⁷⁷Sr in the p3/2–f5/2–p1/2 shell model with a surface delta force, spin 3/2

⁷⁷Sr is modelled as ten protons and eleven neutrons outside an inert ⁵⁶Ni core, in the finite basis of the orbits 1p3/2, 0f5/2 and 1p1/2 at ε = 0, 0.8 and 1.1 MeV. They interact only through the surface delta force −4πA δ(Ω₁₂), with all radial integrals set to 1 and A = 0.5 MeV for pairs of isospin 0 and 0.4 MeV for isospin 1. Bound E, the lowest of the 30 levels with spin I = 3/2.

After allowing for any numerical error, bounds are rounded outwards (lower ones down, upper ones up). Gaps come from the printed numbers, and each set of other percentages is rounded to sum to 100%, counting any unlisted rest.

Diagonal elements of the interaction V, in MeV:
p3/2–p3/2, J = 0…3: −0.80, −0.60, −0.16, −0.60
p3/2–f5/2, J = 1…4: −1.80, −0.71, −0.37, −0.71 (T = 0) and 0, −0.14, 0, −0.46 (T = 1)
p3/2–p1/2, J = 1, 2: −1.00, −0.60 (T = 0) and 0, −0.32 (T = 1)
f5/2–f5/2, J = 0…5: −1.20, −0.81, −0.27, −0.46, −0.11, −0.71
f5/2–p1/2, J = 2, 3: −0.40, −1.00 (T = 0) and −0.48, 0 (T = 1)
p1/2–p1/2, J = 0, 1: −0.40, −0.50
Between J = 0 pairs in p3/2, f5/2, p1/2, V ≈ [−0.80, −0.98, −0.57; −0.98, −1.20, −0.69; −0.57, −0.69, −0.40].

Average over all determinants of protons (p3/2)⁴ (f5/2)⁶, neutrons (p3/2)⁴ (f5/2)⁶ (p1/2)¹. Pair counts times means of the unrounded V, isospin 0 then 1, are 10·(−0.6000) + 18·(−0.2667) for p3/2–p3/2, 24·(−0.7500) + 72·(−0.2000) for p3/2–f5/2, 2·(−0.7500) + 6·(−0.2000) for p3/2–p1/2, 21·(−0.6429) + 45·(−0.2400) for f5/2–f5/2 and 3·(−0.7500) + 9·(−0.2000) for f5/2–p1/2. With Σε = 10.7, this centroid, taken without regard to spin, is −63.55.

H is the sum over 210 pairs of V + (ε₁ + ε₂)/20, whose lowest eigenvalues, with their (J, T), are at least −2.942 (1, 0), −2.343 (0, 1), −1.673 (1, 0), −1.657 (2, 0) and −1.633 (3, 0). So E ≥ 210·(−2.942) ≥ −617.82. By Sasaki's bound one pair state holds at most (21 − 1)/2 = 10 pairs, so filling the multiplets gives E ≥ 30·(−2.942) + 30·(−2.343) + 30·(−1.673) + 50·(−1.657) + 70·(−1.633) ≥ −405.90.

Minimizing ⟨H⟩ over two-body density matrices that obey necessary conditions gives a lower bound. Coupled to good angular momentum, the matrix has 63 entries, with ⟨I²⟩ = 15/4 (which fixes the spin only on average) and ⟨T²⟩ ≥ 3/4. D, Q and G require ⟨O†O⟩ ≥ 0 for O = aa, a†a† and a†a, and T1 and T2 require ⟨O†O + OO†⟩ ≥ 0 for a†a†a† and a†a†a, in blocks labelled by the rank and isospin of O. Where a row's optimum clearly violates a block not yet imposed, one is named.
conditions | blocks, largest size | E ≥ | gap | violated eigenvalue | time
D | 10, 5 | −326.62 | 10381% | G(2, 0): −11 | 40 ms
DQ | 20, 5 | −67.49 | 57% | G(2, 0): −0.10 | 60 ms
DG | 22, 8 | −71.09 | 200% | Q(2, 0): −0.14 | 0.1 s
DQG | 32, 8 | −67.10 | 41% | T2(1/2, 1/2): −0.031 | 90 ms
+T1 | 45, 22 | −67.10 | 41% | T2(1/2, 1/2): −0.031 | 0.2 s
+T2 | 60, 66 | −67.00 | 37% | – | 1 s
From above, diagonalization (109 states, 0.1 s) gives −66.06. So −67.00 ≤ E ≤ −66.06 MeV, with the lower bound from the +T2 row, whose own certificate isn't printed. Gaps to that upper bound are shares of 2.51 MeV, the trial state's gain below the centroid.

In the trial state, the DQG certificate's squares make up its gap of 1.04 MeV (G 56%, Q 44%). Of its 12 G blocks, these matter most. Listed, from unrounded values, are the lowest eigenvalue at the DQ optimum, the MeV lost if the block is dropped, its squares' value in the trial state, and the main transitions in its leading square.
block | eigenvalue | loss | value | transitions
(2, 0) | −0.10 | 0.043 | 0.21 | 43% p1/2→p3/2, 25% p1/2→f5/2, 21% f5/2→p1/2
(1, 0) | −0.04 | 0.039 | 0.28 | 59% p3/2→p3/2, 19% f5/2→f5/2, 15% f5/2→p3/2

The orbits' occupations (uncertified), and the number of pairs in the fullest J = 0 isotriplet:
optimum | p3/2 | f5/2 | p1/2 | pairs
DQ | 7.46 | 10.38 | 3.17 | 3.68
DQG | 7.41 | 10.50 | 3.09 | 2.84
+T1 | 7.41 | 10.50 | 3.09 | 2.84
+T2 | 7.42 | 10.48 | 3.10 | 2.85
diagonalization | 7.26 | 10.56 | 3.18 | 2.61

With ⟨H⟩ ≤ −66.06 added, the last rung proves that the lowest state has, on average, 6.52 to 7.98 nucleons in p3/2, 9.42 to 11.48 in f5/2 and 1.89 to 3.93 in p1/2. So f5/2 holds at least 0.52 fewer than the 12 of simple filling.